Sums of squares for a spin-½ chain with XXZ, ZXX and X terms

Each site n ∈ ℤ has a spin ½, with Pauli matrices Xₙ, Yₙ, Zₙ, and

H = Σₙ [XₙXₙ₊₁Zₙ₊₂ + ZₙXₙ₊₁Xₙ₊₂ + 0.25 Xₙ].

Bound the ground-state energy per site, e, by writing H as a constant plus squares.

Bounds are rounded outwards (lower ones down, upper ones up). Gaps come from the printed numbers.

Term by term, e ≥ −2.25. Anticommuting terms do better, with a term shared among its translates where that helps: ((1/3)X₁X₂Z₃ + (1/3)X₂X₃Z₄ + (1/3)X₃X₄Z₅)² = 1/3 and ((1/3)Z₁X₂X₃ + (1/3)Z₂X₃X₄ + (1/3)Z₃X₄X₅)² = 1/3, which leaves 0.25X₁, so e ≥ −0.25 − √(1/3) − √(1/3) ≥ −1.405.

A square A†A has a nonnegative mean, and a Pauli string's lies in [−1, 1]. Write ≃ for equality once summed over translates.
A = 5 + 3Z₁X₂X₃ + 3Z₂X₃X₄ + 3Z₃X₄X₅ has A†A = 52 + 30Z₁X₂X₃ + 30Z₂X₃X₄ + 30Z₃X₄X₅ ≃ 52 + 90Z₁X₂X₃.
B = 1 + 2iY₂Z₃ + 2X₁Z₃ + 3X₁X₂Z₃ + X₂X₃Z₄ has B†B = 19 + 12X₂ − 12X₁Z₂ + 4X₁Z₃ + 6X₁X₂Z₃ + 2X₂X₃Z₄ ≃ 19 + 12X₁ − 12X₁Z₂ + 4X₁Z₃ + 8X₁X₂Z₃.
C = 8 + 2X₃ − X₁Z₃ + 3X₁X₂Z₃ + 3X₂X₃Z₄ + 3X₃X₄Z₅ has C†C = 96 − 6X₂ + 32X₃ + 12X₄Z₅ − 16X₁Z₃ + 12X₂Z₄ + 48X₁X₂Z₃ + 48X₂X₃Z₄ + 48X₃X₄Z₅ ≃ 96 + 26X₁ + 12X₁Z₂ − 4X₁Z₃ + 144X₁X₂Z₃.
The summand of H is then ≃ 0.0111 A†A + 0.0066 B†B + 0.0066 C†C − 1.3362 − 0.0008 X₁ − 0.0032 X₁X₂Z₃ + 0.001 Z₁X₂X₃, so e ≥ −1.3362 − 0.0008 − 0.0032 − 0.001 = −1.3412.

Matrix-product states of bond dimension χ give e ≤ −1.098 (χ = 2), −1.161 (χ = 4) and −1.165 (χ = 8 to 32). From its unrounded means, the best has ⟨A†A⟩ = 7.62, ⟨B†B⟩ = 3.0 and ⟨C†C⟩ = 9.7. With their weights these contribute 0.085 + 0.020 + 0.064 = 0.169 to its excess of about 0.176 over −1.3412, and the leftover strings the rest. The best product state found has −0.976, which puts the correlation energy at about 0.189. Gaps to −1.165 below are fractions of that.

A semidefinite program finds the best squares built from all strings, of limited length, in a window of sites, with leftover terms of H bounded by their size:

most factors | most sites spanned | window | strings | e ≥ | gap | time
1 | 1 | 4 | 13 | −2.25 | 574% | 0.02 s
1 | 1 | 12 | 37 | −2.25 | 574% | 0.03 s
2 | 2 | 4 | 40 | −1.469 | 161% | 0.03 s
2 | 2 | 10 | 112 | −1.465 | 159% | 0.4 s
2 | 3 | 6 | 100 | −1.296 | 69% | 0.2 s
3 | 3 | 4 | 112 | −1.465 | 159% | 0.2 s
3 | 3 | 6 | 208 | −1.226 | 32% | 3 s
2 | 3 | 10 | 184 | −1.283 | 62% | 3 s

So −1.226 ≤ e ≤ −1.165. The lower bound comes from the row (3, 3, 6), by a separate certificate that is not printed. The row (2, 3, 6) falls from −1.296 to −1.434 when the squares may not use Xₙ anywhere, −1.351 without ZₙXₙ₊₁, −1.351 without XₙZₙ₊₁, −1.340 without ZₙXₙ₊₂, −1.340 without XₙZₙ₊₂, −1.321 without ZₙYₙ₊₁, −1.321 without YₙZₙ₊₁ and −1.302 without XₙXₙ₊₁. Other strings, which it uses no more than these, were not tested.

uncertified mean | best row's optimum | trial state
XₙXₙ₊₁Zₙ₊₂ | −0.550 | −0.493
ZₙXₙ₊₁Xₙ₊₂ | −0.550 | −0.493
Xₙ | −0.501 | −0.719
XₙZₙ₊₁ | 0.332 | 0.437
XₙZₙ₊₂ | 0.338 | 0.454